Is Seidl's plan optimal for four electrons with a softened Coulomb repulsion?

On a continuous line, the unit cells from x = 0 to 8 have constant densities ρ = A 0.2, B 0.2, C 0.25, D 0.4, E 0.8, F 0.95, G 0.8, H 0.4. Pairs at distance d repel with w = 1/√(d² + 2.25). V is the least mean repulsion of any plan, a joint distribution of the 4 positions with density ρ.

Bounds on V are rounded outwards (lower ones down, upper ones up), and percentages come from the printed numbers. Numbers after “at least” are rounded down, and those after “within” up, as is the constant κ.

With ∫xρ = 19.45 and ∫x²ρ ≈ 108.53, the mean d² of a pair is at most (2/3)(108.53 − 378.3/4) ≈ 9.30, which would need a fixed centre of mass. As w is falling and convex in d², V ≥ 1.765.

The running totals of ρ are 0.2, 0.4, 0.65, 1.05, 1.85, 2.8, 3.6, 4. Seidl's plan puts particles where they reach t, t + 1, t + 2 and t + 3, for t uniform in (0, 1), moving linearly through
t | positions | repulsion, at the unrounded positions
0 | 0, 3.88, 5.16, 6.25 | 1.984
0.05 | 0.25, 4, 5.21, 6.31 | 2.020
0.2 | 1, 4.19, 5.37, 6.5 | 2.095
0.4 | 2, 4.44, 5.58, 6.75 | 2.227
0.6 | 2.8, 4.69, 5.79, 7 | 2.357
0.65 | 3, 4.75, 5.84, 7.13 | 2.374
0.8 | 3.38, 4.94, 6, 7.5 | 2.372
0.85 | 3.5, 5, 6.06, 7.63 | 2.372
1 | 3.88, 5.16, 6.25, 8 | 2.374
Integrating over t gives V ≤ 2.24638. The plan would be optimal if w were convex in d, but w is concave below d ≈ 1.06. The tangent at d = 1.91 stays under w down to 0, and using it on that stretch makes w convex and gives V ≥ 2.21600. The two differ because neighbours come within 1.07.

A plan on cell centres becomes a continuous one, with the same distances, when all particles slide together across their cells. This one gives V ≤ 2.291:
probability | cells | d | repulsion, rounded
0.05 | ADFG | 3, 5, 6, 2, 3, 1 | 0.2981 + 0.1916 + 0.1617 + 0.4000 + 0.2981 + 0.5547 = 1.9042
0.15 | AEFG | 4, 5, 6, 1, 2, 1 | 0.2341 + 0.1916 + 0.1617 + 0.5547 + 0.4000 + 0.5547 = 2.0968
0.2 | BEFG | 3, 4, 5, 1, 2, 1 | 0.2981 + 0.2341 + 0.1916 + 0.5547 + 0.4000 + 0.5547 = 2.2332
0.25 | CEFH | 2, 3, 5, 1, 3, 2 | 0.4000 + 0.2981 + 0.1916 + 0.5547 + 0.2981 + 0.4000 = 2.1425
0.2 | DEGG | 1, 3, 3, 2, 2, 0 | 0.5547 + 0.2981 + 0.2981 + 0.4000 + 0.4000 + 0.6667 = 2.6176
0.15 | DFFH | 2, 2, 4, 0, 2, 2 | 0.4000 + 0.4000 + 0.2341 + 0.6667 + 0.4000 + 0.4000 = 2.5008

For a lower bound, take any plan and round each coordinate up or down at random, independently and without bias, to a mesh of spacing h. That adds a variance of h²/6 on average, so if w″ ≤ κ the repulsion rises by at most κh²/6 for each pair, or κh² in all. Here w″ peaks at d² = 3.375, and κ = 0.06 suffices. Whatever the plan, each cell's weight goes equally to its ends, giving node occupations m. So for any potential u on the nodes, the rounded plan costs at least the mesh bound, Σmu + min(repulsion − Σu), minimized over all their configurations. For h = 1, with an optimal u rounded:
x = 0, 1, 2, 3, 4, 5, 6, 7, 8: m = 0.1, 0.2, 0.225, 0.325, 0.6, 0.875, 0.875, 0.6, 0.2; u = 0, 0.126, 0.313, 0.56, 0.859, 0.982, 0.923, 0.66, 0.361
Rounded down, Σmu is 2.9281 and the minimum is −0.6835, with particles at 3, 5, 6 and 8.

Finer meshes, with upper bounds from sliding plans across cells of side h (the best of which stands for V in gap/V), give
h | nodes | mesh bound | κh², rounded up | V ≥ | V ≤ | gap/V | time
1 | 9 | 2.244 | 0.060 | 2.184 | 2.291 | 4.8% | <0.01 s
1/2 | 17 | 2.243 | 0.015 | 2.228 | 2.262 | 1.5% | 0.01 s
1/4 | 33 | 2.2459 | 0.0038 | 2.2421 | 2.2493 | 0.32% | 0.05 s
1/8 | 65 | 2.24628 | 0.00094 | 2.24534 | 2.24696 | 0.072% | 0.5 s
1/16 | 129 | 2.24622 | 0.00024 | 2.24598 | 2.24651 | 0.024% | 8 s

The best of these bounds are 2.24598 ≤ V ≤ 2.24638, so Seidl's plan is within 0.018%, but not proved optimal. Changing the range in w = 1/√(d² + s), and taking the better of the mesh h = 1/8 and the bounds from Seidl's plan:
s | V ≥ | V ≤ | Seidl's plan | which is
0.25 | 2.9303 | 2.9304 | 2.9304 | optimal, as the tangent at d = 0.64 leaves w unchanged at all its distances
1 | 2.5842 | 2.5868 | 2.5868 | within 0.11%, but not proved optimal
6.25 | 1.7245 | 1.7252 | 1.7300 | too high by at least 0.27%
20.25 | 1.14530 | 1.14550 | 1.15117 | too high by at least 0.49%